When does a Dirac level dive? Critical couplings of a uniform ball of charge in two dimensions

In the continuum in two dimensions (ħ = c = 1, unit mass), the radial Dirac equations are G′ + κG/r = (1 + E − V)F and F′ − κF/r = (1 − E + V)G. Here V = −ζf, with f = (3 − r²)/2 for r < 1 and 1/r beyond. For κ = −1/2, 1/2 and −3/2, bound the ζ at which the lowest level reaches the lower continuum, E = −1. Errors are relative to that ζ.

Bounds are rounded outwards (lower ones down, upper ones up). Errors come from the printed numbers.

At E = −1, eliminating F leaves the form ∫[(G′ + κG/r)²/(ζf) + (2 − ζf)G²] dr, which is positive until the level dives. Completing the square with any y(r) gives ζ ≥ inf L, where L = (2 + y′ − 2κy/r)/((1 + y²)f). Setting the form to zero for a trial G, with averages in G², gives ζ ≤ (1 + √(1 + PK))/P, with P = ⟨f⟩ and K = ⟨(G′/G + κ/r)²/f⟩. From a simple start, and with coefficients from convex optimization, each step adds the term that does best and can be rounded and proved in interval arithmetic, with near ties going to the shorter formula. A few of the others, picked by rank, are compared with it, using unrounded and uncertified optima. The tables give L at a few radii, the lower bound's error, and the time to round and prove it. Errors are measured from the middle of a validated node count's interval.

Take κ = −1/2.
1. With y = 0.4, L = (2 + 0.4/r)/(1.16f) ≥ 1.74, tightest at r ≈ 0.58.
2. Adding r/√(4 + r²) removes 77% of the error. That gain would be 94% as large with e^(−0.5r) and 39% with ln(1 + 20r). The constant drops out. With y = 1.4r/√(4 + r²), y′ + y/r = 1.4(8 + r²)/(4 + r²)^(3/2) and L ≥ 2.13, tightest at r ≈ 0.71.
3. Adding r/√(1 + r²) removes 76% of the error. That gain would be 97% as large with r/(1 + r²) and under 1% with a constant. With y = 2.8r/√(4 + r²) − 0.737r/√(1 + r²), y′ + y/r = 2.8(8 + r²)/(4 + r²)^(3/2) − 0.737(2 + r²)/(1 + r²)^(3/2) and L ≥ 2.216, tightest at r ≈ 0 and 0.79.
A node count gives 2.2437 < ζ < 2.2438.
step | L(0.07) | L(0.29) | L(0.62) | L(1.1) | L(2) | error | time
1 | 4.44 | 2.00 | 1.74 | 2.24 | 3.79 | 22% | 20 ms
2 | 2.26 | 2.22 | 2.14 | 2.33 | 2.77 | 5.1% | 40 ms
3 | 2.219 | 2.233 | 2.227 | 2.304 | 2.252 | 1.2% | 0.1 s
G = √r e^(−1.3r) has P ≈ 1.17487 and K = ⟨1.3²/f⟩ ≈ 1.60837, so ζ ≤ 2.299 (2.5%). G = √r e^(−0.9r²) has P ≈ 1.24024 and K = ⟨(1.8r)²/f⟩ ≈ 1.88518, so ζ ≤ 2.280 (1.6%).

Take κ = 1/2.
1. With y = −0.4, L = (2 + 0.4/r)/(1.16f) ≥ 1.74, tightest at r ≈ 0.58.
2. Adding 1/√r removes 92% of the error. That gain would be 98% as large with r/(0.5 + r). With y = 1.8 − 1.74/√r, y′ − y/r = −1.8/r + 2.61/r^(3/2) and L ≥ 2.786, tightest at r ≈ 0.22 and 0.93.
3. Adding r/√(0.25 + r²) removes 74% of the error. That gain would be 70% as large with r/(1 + r²). With y = 4.2 − 2.556/√r − 1.778r/√(0.25 + r²), y′ − y/r = −4.2/r + 3.834/r^(3/2) + 14.224r²/(1 + 4r²)^(3/2) and L ≥ 2.856, tightest at r ≈ 0.14, 0.47, 0.80 and 2.1.
A node count gives 2.88041 < ζ < 2.88042.
step | L(0.09) | L(0.35) | L(0.71) | L(1.2) | L(2) | error | time
1 | 3.71 | 1.88 | 1.77 | 2.41 | 3.79 | 40% | 10 ms
2 | 3.093 | 2.857 | 2.866 | 2.855 | 3.054 | 3.3% | 50 ms
3 | 2.897 | 2.863 | 2.859 | 2.948 | 2.860 | 0.85% | 0.2 s
G = r^(3/2) e^(−1.9r) has P ≈ 1.00264 and K = ⟨(2/r − 1.9)²/f⟩ ≈ 2.69599, so ζ ≤ 2.917 (1.3%). G = r² e^(−2.5r) has P ≈ 1.02785 and K = ⟨(2.5/r − 2.5)²/f⟩ ≈ 2.80536, so ζ ≤ 2.8902 (0.34%).

Take κ = −3/2.
1. With y = 0.6, L = (2 + 1.8/r)/(1.36f) ≥ 2.64, tightest at r ≈ 0.79.
2. Adding r/√(4 + r²) removes 73% of the error. That gain would be 95% as large with e^(−0.5r). The constant drops out. With y = 1.7r/√(4 + r²), y′ + 3y/r = 1.7(16 + 3r²)/(4 + r²)^(3/2) and L ≥ 3.04, tightest at r ≈ 0.86.
3. Adding r/(1 + r²) removes 65% of the error. That gain would be 94% as large with r/√(1 + r²). With y = 2.08r/√(4 + r²) − 0.36r/(1 + r²), y′ + 3y/r = 2.08(16 + 3r²)/(4 + r²)^(3/2) − 0.72(2 + r²)/(1 + r²)² and L ≥ 3.138, tightest at r ≈ 0.81.
A node count gives 3.19059 < ζ < 3.19060.
step | L(0.2) | L(0.5) | L(0.82) | L(1.3) | L(2) | error | time
1 | 5.47 | 2.99 | 2.65 | 3.24 | 4.26 | 17% | 10 ms
2 | 3.53 | 3.26 | 3.05 | 3.25 | 3.36 | 4.7% | 40 ms
3 | 3.164 | 3.179 | 3.138 | 3.290 | 3.189 | 1.6% | 0.1 s
G = r^(3/2) e^(−2.1r) has P ≈ 1.06129 and K = ⟨2.1²/f⟩ ≈ 4.60353, so ζ ≤ 3.229 (1.2%). G = r² e^(−2.8r) has P ≈ 1.09593 and K = ⟨(0.5/r − 2.8)²/f⟩ ≈ 4.82120, so ζ ≤ 3.1998 (0.29%).

The local and trial bounds alone prove that κ = −1/2 dives before κ = 1/2, and prove that κ = 1/2 dives before κ = −3/2.